FHe⁹⁺ at a bond length of 0.2: a two-sided bound from Temple's inequality, with a James–Coolidge function

Electrons 1 and 2 move around two fixed nuclei on the z axis: A, of charge 9, at z = −0.1, and B, of charge 2, at z = 0.1. Electron 1's distances from them are a₁ and b₁, electron 2's are a₂ and b₂, u is the distance between the electrons, and ∇ acts on the coordinates of both. E is the ground-state energy. In atomic units, without the constant Coulomb energy between A and B,
  H = −∇²/2 + V, with V = −9/a₁ − 9/a₂ − 2/b₁ − 2/b₂ + 1/u.
The task is to bound E from both sides, without a basis set. Proved bounds are rounded outwards at each step, starting from unrounded values, and the window comes from the printed bounds.

Use the prolate spheroidal coordinates λ₁ = (a₁ + b₁)/0.2 and μ₁ = (a₁ − b₁)/0.2, let p₁ = λ₁² − μ₁², and likewise for electron 2, so that V = 1/u − 110λ₁/p₁ − 110λ₂/p₂ + 70μ₁/p₁ + 70μ₂/p₂. The ground state is unique and positive, so it is a function of λ₁, μ₁, λ₂, μ₂ and u that is symmetric in 1 and 2. With Δ = ∇²,
  |∇λ₁|² = 100(λ₁² − 1)/p₁, |∇μ₁|² = 100(1 − μ₁²)/p₁, |∇u|² = 2, Δλ₁ = 200λ₁/p₁, Δμ₁ = −200μ₁/p₁, Δu = 4/u,
  ∇λ₁·∇u = (λ₁(p₁ − λ₂² − μ₂² + 100u²) + 2λ₂μ₁μ₂)/(2up₁),
  ∇μ₁·∇u = −(μ₁(−p₁ − λ₂² − μ₂² + 100u²) + 2λ₁λ₂μ₂)/(2up₁),
and likewise with 1 and 2 exchanged. The other products of gradients are 0.

Let E₁ be the next level among states of this form. On these states (H − E)(H − E₁) ≥ 0, as no level lies between. For a trial state with mean ⟨H⟩ < E₁ and variance σ² = ⟨H²⟩ − ⟨H⟩², that gives
  ⟨H⟩ − σ²/(E₁ − ⟨H⟩) ≤ E ≤ ⟨H⟩ (Temple's inequality).
E₁ may be replaced by a proved lower bound that is still above ⟨H⟩, but not by a variational estimate, which is too high. So first bound E₁ from below.

Leaving out the repulsion can only lower each level, and leaves sums of two orbital energies. The two orbitals have opposite angular momenta about the axis, and a larger angular momentum costs more. The lowest such state of this form is 1σ², and every other is at least as high as 1σ2σ or 1π².

To bound the orbital energies from below, let T = (k² − ∇²)/2 for one electron, and let −U be its attraction to the nuclei. By the Birman–Schwinger principle, it has as many levels below −k²/2 as kT⁻¹U has eigenvalues above k. For one nucleus of charge Z, that operator's eigenvalues are Z/n, and its eigenfunctions are the Sturmians of shell n, which are hydrogen-like orbitals that all have the exponent k. Keep the shells n ≤ N on each nucleus, and raise its other eigenvalues to Z/(N + 1). The result is the constant 11/(N + 1) plus an operator of finite rank, whose eigenvalues come from the Sturmians' overlaps, such as (1 + kR) exp(−kR) for two 1s Sturmians a distance R apart. Solving for k, separately for each parity in x and y, gives these lower bounds:
  orbital | N = 1 | N = 2 | N = 3
  1σ | −52.02 | −50.81 | −50.41
  2σ | −18.05 | −16.50 | −16.31
  1π | −15.14 | −14.67 | −14.61
Those for N = 3 were verified in interval arithmetic. They give −66.72 for 1σ2σ and −29.22 for 1π², which proves E₁ ≥ −66.72.

Now take ψ = P exp(−S), with P a polynomial and S = α(λ₁ + λ₂) + β(μ₁ + μ₂). Then
  Hψ = (WP + ∇S·∇P − ΔP/2) exp(−S), with W = V + ΔS/2 − |∇S|²/2.
If every term of P has a factor 1 + u/2 or u², the pole 1/u cancels. The variance is the mean square of Hψ/ψ − ⟨H⟩, the deviation of the local energy. The tables of regions show where that is large, but do not steer the search. Each round screens the unused terms in a fixed list of 46, with rough integrals and exponents. It shortlists the three that look best and, at random, up to three that look poorer, optimizes these more accurately, and keeps whichever gives the least σ². From round 4 on, it also keeps the runner-up, not counting near-ties, if that cuts σ² by a further 12% or so. For each state that is kept, P is optimized again after S is rounded. These rounds are only computed, and the last state is then treated rigorously.

Start with S = 0.97(λ₁ + λ₂) + 0.81(μ₁ + μ₂) and P = 1 + u/2.
Then ⟨H⟩ ≈ −94.43 and σ² ≈ 25. Temple's correction is about 25/28 ≈ 0.89.

Round 1. Of five regions, which may overlap, these have the largest shares of the variance:
  region | probability | share of σ² | mean deviation there
  an electron within 0.05 of a nucleus | 13% | 57% | −2
  μ₁μ₂ > 0.4 | 25% | 18% | −0.8
  μ₁μ₂ < −0.4 | 5% | 31% | −7
With the parameters that minimize σ² for each shortlisted term:
  term | its coefficient | ⟨H⟩ | σ²
  (1 + u/2)(μ₁² + μ₂²) | 0.065 | −94.53 | 5.76
  (1 + u/2)(λ₁μ₁² + λ₂μ₂²) | 0.046 | −94.49 | 10.9
  (1 + u/2)(λ₁μ₂² + λ₂μ₁²) | 0.022 | −94.52 | 10.7
  λ₁λ₂u² | −0.016 | −94.44 | 24.6
  u²(μ₁²μ₂ + μ₁μ₂²) | no gain (meaning under about 1%)
  (1 + u/2)(λ₁³ + λ₂³) | no gain
Keep (1 + u/2)(μ₁² + μ₂²). Rounded, S = 0.96(λ₁ + λ₂) + 0.73(μ₁ + μ₂) and P = (1 + u/2)(1 + 0.07(μ₁² + μ₂²)).
Then ⟨H⟩ ≈ −94.52 and σ² ≈ 5.9. Temple's correction is about 5.9/28 ≈ 0.21.

Round 2. Of five regions, which may overlap, these have the largest shares of the variance:
  region | probability | share of σ² | mean deviation there
  u < 0.1 | 8% | 21% | −3.0
  an electron within 0.05 of a nucleus | 13% | 24% | −0.6
  μ₁μ₂ > 0.4 | 24% | 24% | −1.0
With the parameters that minimize σ² for each shortlisted term:
  term | its coefficient | ⟨H⟩ | σ²
  u³ | −0.66 | −94.54 | 4.21
  u⁴ | −0.61 | −94.54 | 5.18
  (1 + u/2)(μ₁²μ₂ + μ₁μ₂²) | −0.0098 | −94.53 | 5.39
  u³(μ₁³ + μ₂³) | 0.25 | −94.53 | 5.17
  u²(λ₁ + λ₂) | −0.071 | −94.54 | 3.83
  u² | −0.55 | −94.55 | 2.35
Keep u². Rounded, S = 0.95(λ₁ + λ₂) + 0.73(μ₁ + μ₂) and P = (1 + u/2)(1 + 0.07(μ₁² + μ₂²)) − 0.6u².
Then ⟨H⟩ ≈ −94.55 and σ² ≈ 2.4. Temple's correction is about 2.4/28 ≈ 0.086.

Round 3. Of five regions, which may overlap, these have the largest shares of the variance:
  region | probability | share of σ² | mean deviation there
  an electron within 0.05 of a nucleus | 13% | 36% | −0.7
  μ₁μ₂ > 0.4 | 25% | 19% | 0.2
  μ₁μ₂ < −0.4 | 6% | 18% | −1.1
With the parameters that minimize σ² for each shortlisted term:
  term | its coefficient | ⟨H⟩ | σ²
  (1 + u/2)(λ₁²μ₁ + λ₂²μ₂) | 0.0013 | −94.55 | 2.30
  u³ | 0.60 | −94.55 | 1.97
  u²(μ₁³ + μ₂³) | 0.10 | −94.55 | 1.83
  (1 + u/2)(μ₁³ + μ₂³) | 0.014 | −94.55 | 1.32
Keep (1 + u/2)(μ₁³ + μ₂³). Rounded, S = 0.953(λ₁ + λ₂) + 0.743(μ₁ + μ₂) and P = (1 + u/2)(1 + 0.077(μ₁² + μ₂²) + 0.014(μ₁³ + μ₂³)) − 0.5u².
Then ⟨H⟩ ≈ −94.55 and σ² ≈ 1.3. Temple's correction is about 1.3/28 ≈ 0.046.

Round 4. Of five regions, which may overlap, these have the largest shares of the variance:
  region | probability | share of σ² | mean deviation there
  u < 0.1 | 9% | 21% | −1.0
  an electron within 0.05 of a nucleus | 13% | 28% | within ±0.05
  μ₁μ₂ > 0.4 | 25% | 37% | 0.4
With the parameters that minimize σ² for each shortlisted term:
  term | its coefficient | ⟨H⟩ | σ²
  u³ | 0.56 | −94.553 | 0.995
  u⁴(μ₁ + μ₂) | no gain
  (1 + u/2)(λ₁²λ₂ + λ₁λ₂²) | no gain
  (1 + u/2)(λ₁μ₁ + λ₂μ₂) | 0.011 | −94.555 | 1.08
  u⁴ | 0.45 | −94.552 | 1.11
  u³(λ₁μ₁ + λ₂μ₂) | no gain
The table's best two together give σ² ≈ 0.776.
Keep u³ and (1 + u/2)(λ₁μ₁ + λ₂μ₂). Rounded, S = 0.947(λ₁ + λ₂) + 0.748(μ₁ + μ₂) and P = (1 + u/2)(1 + 0.079(μ₁² + μ₂²) + 0.015(μ₁³ + μ₂³) + 0.01(λ₁μ₁ + λ₂μ₂)) − 0.8u² + 0.5u³.
Then ⟨H⟩ ≈ −94.556 and σ² ≈ 0.79. Temple's correction is about 0.79/28 ≈ 0.028.

Round 5. Of five regions, which may overlap, these have the largest shares of the variance:
  region | probability | share of σ² | mean deviation there
  u < 0.1 | 9% | 19% | −0.1
  an electron within 0.05 of a nucleus | 13% | 37% | 0.1
  μ₁μ₂ > 0.4 | 24% | 40% | 0.2
With the parameters that minimize σ² for each shortlisted term:
  term | its coefficient | ⟨H⟩ | σ²
  u²(μ₁² + μ₂²) | −0.037 | −94.556 | 0.737
  (1 + u/2)(λ₁²μ₁ + λ₂²μ₂) | no gain
  μ₁μ₂u² | no gain
  u⁴ | −0.69 | −94.556 | 0.721
One more, within 2% of the best, is left out of the table.
Keep u⁴. Rounded, S = 0.947(λ₁ + λ₂) + 0.748(μ₁ + μ₂) and P = (1 + u/2)(1 + 0.078(μ₁² + μ₂²) + 0.015(μ₁³ + μ₂³) + 0.01(λ₁μ₁ + λ₂μ₂)) − 0.95u² + 1.2u³ − 0.7u⁴.
Then ⟨H⟩ ≈ −94.556 and σ² ≈ 0.72. Temple's correction is about 0.72/28 ≈ 0.026.

Round 6. With the parameters that minimize σ² for each shortlisted term:
  term | its coefficient | ⟨H⟩ | σ²
  u²(λ₁²μ₁ + λ₂²μ₂) | no gain
  (1 + u/2)(λ₁²λ₂ + λ₁λ₂²) | −0.00023 | −94.557 | 0.675
  (1 + u/2)(λ₁²μ₁ + λ₂²μ₂) | no gain
Three more, within 2% of the best, are left out of the table.
Keep (1 + u/2)(λ₁²λ₂ + λ₁λ₂²). Rounded, S = 0.944(λ₁ + λ₂) + 0.748(μ₁ + μ₂) and P = (1 + u/2)(1 + 0.078(μ₁² + μ₂²) + 0.015(μ₁³ + μ₂³) + 0.01(λ₁μ₁ + λ₂μ₂) − 0.0002(λ₁²λ₂ + λ₁λ₂²)) − 0.98u² + 1.2u³ − 0.6u⁴.
Then ⟨H⟩ ≈ −94.557 and σ² ≈ 0.68. Temple's correction is about 0.68/28 ≈ 0.024.

Round 7. Of five regions, which may overlap, these have the largest shares of the variance:
  region | probability | share of σ² | mean deviation there
  u < 0.1 | 9% | 18% | 0.1
  an electron within 0.05 of a nucleus | 13% | 42% | within ±0.05
  μ₁μ₂ > 0.4 | 24% | 40% | 0.2
With the parameters that minimize σ² for each shortlisted term:
  term | its coefficient | ⟨H⟩ | σ²
  u³(μ₁³ + μ₂³) | 0.040 | −94.557 | 0.660
  u³(μ₁² + μ₂²) | −0.080 | −94.557 | 0.632
  u²(λ₁μ₂² + λ₂μ₁²) | −0.0093 | −94.557 | 0.633
  u²(μ₁² + μ₂²) | −0.048 | −94.557 | 0.614
Keep u²(μ₁² + μ₂²). Rounded, S = 0.943(λ₁ + λ₂) + 0.747(μ₁ + μ₂) and P = (1 + u/2)(1 + 0.08(μ₁² + μ₂²) + 0.016(μ₁³ + μ₂³) + 0.009(λ₁μ₁ + λ₂μ₂) − 0.0003(λ₁²λ₂ + λ₁λ₂²)) − 0.95u² + 1.2u³ − 0.6u⁴ − 0.05u²(μ₁² + μ₂²).
Then ⟨H⟩ ≈ −94.557 and σ² ≈ 0.64. Temple's correction is about 0.64/28 ≈ 0.023.

Round 8. With the parameters that minimize σ² for each shortlisted term:
  term | its coefficient | ⟨H⟩ | σ²
  (1 + u/2)(λ₁²μ₂ + λ₂²μ₁) | −0.00071 | −94.557 | 0.552
  μ₁μ₂u² | no gain
  u²(μ₁³ + μ₂³) | no gain
  u³(μ₁³ + μ₂³) | no gain
  (1 + u/2)(λ₁μ₂ + λ₂μ₁) | −0.0041 | −94.557 | 0.526
  (1 + u/2)(λ₁λ₂μ₁ + λ₁λ₂μ₂) | −0.0021 | −94.557 | 0.545
Keep (1 + u/2)(λ₁μ₂ + λ₂μ₁). Rounded, S = 0.945(λ₁ + λ₂) + 0.738(μ₁ + μ₂) and P = (1 + u/2)(1 + 0.082(μ₁² + μ₂²) + 0.015(μ₁³ + μ₂³) + 0.009(λ₁μ₁ + λ₂μ₂) − 0.00032(λ₁²λ₂ + λ₁λ₂²) − 0.004(λ₁μ₂ + λ₂μ₁)) − 0.9u² + 1.3u³ − 0.7u⁴ − 0.08u²(μ₁² + μ₂²).
Then ⟨H⟩ ≈ −94.558 and σ² ≈ 0.54. Temple's correction is about 0.54/28 ≈ 0.019.

Round 9. Of five regions, which may overlap, these have the largest shares of the variance:
  region | probability | share of σ² | mean deviation there
  u < 0.1 | 9% | 22% | −0.2
  an electron within 0.05 of a nucleus | 13% | 41% | −0.1
  μ₁μ₂ > 0.4 | 24% | 37% | 0.2
With the parameters that minimize σ² for each shortlisted term:
  term | its coefficient | ⟨H⟩ | σ²
  u³(μ₁² + μ₂²) | 0.11 | −94.558 | 0.514
  u³(μ₁ + μ₂) | no gain
  u³(λ₁μ₂ + λ₂μ₁) | no gain
  λ₁λ₂u² | 0.012 | −94.558 | 0.492
Two more, within 2% of the best, are left out of the table.
Keep λ₁λ₂u². Rounded, S = 0.943(λ₁ + λ₂) + 0.738(μ₁ + μ₂) and P = (1 + u/2)(1 + 0.082(μ₁² + μ₂²) + 0.015(μ₁³ + μ₂³) + 0.009(λ₁μ₁ + λ₂μ₂) − 0.0006(λ₁²λ₂ + λ₁λ₂²) − 0.004(λ₁μ₂ + λ₂μ₁)) − u² + 1.4u³ − 0.9u⁴ − 0.07u²(μ₁² + μ₂²) + 0.01λ₁λ₂u².
Then ⟨H⟩ ≈ −94.557 and σ² ≈ 0.51. Temple's correction is about 0.51/28 ≈ 0.018.

Round 10. With the parameters that minimize σ² for each shortlisted term:
  term | its coefficient | ⟨H⟩ | σ²
  u²(λ₁λ₂μ₁ + λ₁λ₂μ₂) | −0.0029 | −94.558 | 0.487
  μ₁μ₂u² | −0.080 | −94.557 | 0.452
Two more, within 2% of the best, are left out of the table.
Keep μ₁μ₂u². Rounded, S = 0.943(λ₁ + λ₂) + 0.738(μ₁ + μ₂) and P = (1 + u/2)(1 + 0.082(μ₁² + μ₂²) + 0.015(μ₁³ + μ₂³) + 0.009(λ₁μ₁ + λ₂μ₂) − 0.0007(λ₁²λ₂ + λ₁λ₂²) − 0.005(λ₁μ₂ + λ₂μ₁)) − 0.96u² + 1.3u³ − 0.9u⁴ − 0.08u²(μ₁² + μ₂²) + 0.017λ₁λ₂u² − 0.08μ₁μ₂u².
Then ⟨H⟩ ≈ −94.557 and σ² ≈ 0.47. Temple's correction is about 0.47/28 ≈ 0.017.

Round 11. Of five regions, which may overlap, these have the largest shares of the variance:
  region | probability | share of σ² | mean deviation there
  u < 0.1 | 9% | 22% | within ±0.05
  an electron within 0.05 of a nucleus | 13% | 40% | 0.1
  μ₁μ₂ > 0.4 | 24% | 38% | 0.3
With the parameters that minimize σ² for each shortlisted term:
  term | its coefficient | ⟨H⟩ | σ²
  u²(μ₁³ + μ₂³) | 0.031 | −94.558 | 0.434
  u²(λ₁μ₁² + λ₂μ₂²) | 0.019 | −94.558 | 0.440
  (1 + u/2)(λ₁²μ₁ + λ₂²μ₂) | −0.0019 | −94.558 | 0.421
  λ₁λ₂(1 + u/2) | no gain
Two more, within 2% of the best, are left out of the table.
Keep (1 + u/2)(λ₁²μ₁ + λ₂²μ₂). Rounded, S = 0.942(λ₁ + λ₂) + 0.742(μ₁ + μ₂) and P = (1 + u/2)(1 + 0.082(μ₁² + μ₂²) + 0.016(μ₁³ + μ₂³) + 0.015(λ₁μ₁ + λ₂μ₂) − 0.0007(λ₁²λ₂ + λ₁λ₂²) − 0.005(λ₁μ₂ + λ₂μ₁) − 0.002(λ₁²μ₁ + λ₂²μ₂)) − 0.96u² + 1.2u³ − 0.9u⁴ − 0.08u²(μ₁² + μ₂²) + 0.02λ₁λ₂u² − 0.09μ₁μ₂u².
Then ⟨H⟩ ≈ −94.558 and σ² ≈ 0.43. Temple's correction is about 0.43/28 ≈ 0.015.
One more round still finds a gain, but only 11 rounds were planned, so stop here.

For the last state kept, Neumann's expansion of 1/u reduces the integrals to one dimension, where they were enclosed in interval arithmetic. One term of (Hψ)² has a factor 1/u², which that expansion can't treat. It is the square of a vector's component along the line between the electrons, and where they are close it was bounded by the whole vector's square, which adds a little to the variance. The result is ⟨H⟩ ≈ −94.55790 and σ² ≤ 0.438. Temple's correction is at most 0.438/27.8 ≤ 0.0158, which proves −94.5738 ≤ E ≤ −94.5579, a window of 0.016.